Temple's bound for Be₂H₃¹⁰⁺ as an evenly spaced chain

Nuclei 1–5, of charges 4, 1, 1, 1, 4, are fixed on the z axis at 0, 0.6, 1.2, 1.8 and 2.4. An electron in ℝ³, at distances r₁, …, r₅ from them, has H = −½Δ − 4/r₁ − 1/r₂ − 1/r₃ − 1/r₄ − 4/r₅ in atomic units. We enclose its ground energy E from a trial function's mean ⟨H⟩ and variance σ².

Bounds are rounded outwards (lower ones down, upper ones up), and gaps come from the printed numbers. Each basis's ⟨H⟩ and Eckart's numerator are rounded up, and ρ and Eckart's denominator down.

The point group D∞h makes the sites within {1,5} and {2,4} equivalent. The distances, which the sums use unrounded, are
site | to 1 | to 2 | to 3 | to 4 | to 5 | others' charge/distance, summed | ⟨H⟩ in its 1s orbital
1 | 0 | 0.6 | 1.2 | 1.8 | 2.4 | 4.72 | −12.7
2 | 0.6 | 0 | 0.6 | 1.2 | 1.8 | 11.4 | −7.54
3 | 1.2 | 0.6 | 0 | 0.6 | 1.2 | 10.0 | −7.56

The ground state has no node, so the group leaves it unchanged, and all trial functions below are invariant too. If ρ is at most the next level of that symmetry, then ⟨(H−E)(H−ρ)⟩ ≥ 0, so E ≥ ⟨H⟩ − σ²/(ρ − ⟨H⟩) once ⟨H⟩ < ρ. Birman–Schwinger with N Sturmian shells on each of the 5 sites and a bounded tail certifies these floors under the first three such levels:
N | lowest | second | third | time
2 | −20.3 | −11.7 | −9.43 | 50 ms
4 | −15.5 | −9.42 | −6.27 | 40 ms
6 | −14.0 | −9.07 | −5.59 | 40 ms
8 | −13.4 | −8.93 | −5.43 | 60 ms
12 | −13.1 | −8.85 | −5.35 | 0.1 s
20 | −12.92 | −8.804 | −5.314 | 0.7 s
So take ρ = −8.81.

As a first trial function u, add up
e^(−1.5rᵢ²) + 10e^(−8rᵢ²) + 7e^(−50rᵢ²) for i = 1,5;
2e^(−1.5rᵢ²) + e^(−8rᵢ²) for i = 2,4;
−2e^(−1.5r₃²) + e^(−8r₃²).
With T = −½Δ and V = T − H, normalized u has ⟨T⟩ = 8.25, ⟨V⟩ = 20.97, ‖Tu‖² = 247.4, 2⟨Tu,Vu⟩ = 696.0 and ⟨V²⟩ = 673.1. So ⟨H⟩ is in [−12.73, −12.72] and σ² = ‖Hu‖² − ⟨H⟩² ≈ 247.4 − 696.0 + 673.1 − 161.9, from unrounded integrals, is at most 62.6, which gives E ≥ −12.73 − 62.6/3.91 ≥ −28.8.

Now give each site Gaussians with exponents 0.4×2.5ʲ, j = 0–31 for s, 1–10 for p, 1–6 for d and 2–4 for f, and keep their combinations of that symmetry; the interval integrals take 6.7 s. Temple uses the Ritz vector, and Lehmann's bound is Temple's maximized over the basis, which grows in j or in angular momentum, whichever gives the smaller σ². The split is the percentage of σ² within 0.03 of a site, from 0.03 to 0.3, and beyond 0.3 (uncertified).
basis | size | ⟨H⟩ | σ² ≤ | split | Temple | Lehmann | its gap/(−E)
s, j≤3 | 12 | −12.23 | 60.5 | 40/53/7 | −30.0 | −15.9 | 29%
s, j≤6 | 21 | −12.83 | 43.9 | 87/12/1 | −23.8 | −14.3 | 11%
s, j≤10 | 33 | −12.854 | 9.07 | 95/3/2 | −15.10 | −13.52 | 5.2%
s, j≤15 | 48 | −12.854 | 1.34 | 67/18/15 | −13.19 | −13.15 | 2.3%
s, j≤20 | 63 | −12.854 | 0.545 | 19/43/38 | −12.99 | −12.96 | 0.82%
sp, j≤20 | 83 | −12.8714 | 0.111 | 82/11/7 | −12.899 | −12.897 | 0.20%
sp, j≤25 | 98 | −12.87143 | 0.0287 | 33/41/26 | −12.8785 | −12.8779 | 0.050%
spd, j≤25 | 116 | −12.87171 | 0.0106 | 89/5/6 | −12.8744 | −12.8742 | 0.019%
spd, j≤31 | 134 | −12.871715 | 0.00186 | 36/26/38 | −12.87218 | −12.87212 | 0.0031%
spdf, j≤31 | 140 | −12.871723 | 0.00120 | 54/16/30 | −12.87202 | −12.87199 | 0.0021%
In the last row Temple's bound is 0.00120/4.06 ≈ 0.00030 under ⟨H⟩, and beats the Sturmian floor −12.92.

Raising the top exponent from 3815 to 372529 divides σ² by 6.8 and lifts Temple's bound by 1.9, while the unrounded ⟨H⟩ moves by 9×10⁻⁵. A missing cusp costs variance in proportion to (charge × ψ)² at the site. The best ψ has |ψ| = 3.1 at {1,5}, |ψ| = 0.58 at {2,4} and |ψ| = 0.22 at {3}, which, counting every site, predicts shares of 100%, <1% and <1%; within 0.03 of the sites, the row s, j≤10 has 100%, <1% and <1%. In the row s, j≤6, Lehmann's vector cuts Temple's error, measured from −12.871723, 7.7-fold although only 20% of it is the wanted state; 79% is the last row's second Ritz state, at −8.79.

Leaving out some of the 140 functions moves the two unrounded bounds as follows:
left out | ⟨H⟩ rises by | Lehmann falls by
j>10 | 8.5×10⁻⁵ | 0.24
exponents up to 1 | 0.0016 | 0.0032
p | 0.00058 | 0.0082
d | 0.00025 | 0.0032
f | 8.4×10⁻⁶ | 0.00013
those on {1,5} | 0.85 | 0.42
those on {2,4} | 0.0043 | 0.016
those on {3} | 0.00021 | 0.00060

With ρ = −11.7 from N = 2, Temple's last gap would be 0.0010 in place of 0.00030. Ignoring symmetry, ρ couldn't exceed the first excited level, about −12.8147 (uncertified), which would widen the gap at least 71-fold. Lehmann's method with two levels under ρ = −5.32 gives E ≥ −12.87187. Its floor for the second level of this symmetry, with the second Ritz value, puts that level in [−8.79040, −8.79029], which is [4.08132, 4.08158] above E. By Eckart's inequality, at most (⟨H⟩ − E)/(ρ − E) ≤ 0.00015/4.06 ≤ 3.7×10⁻⁵ of the last Ritz vector's squared norm lies outside the true state. Altogether −12.87187 ≤ E ≤ −12.871723.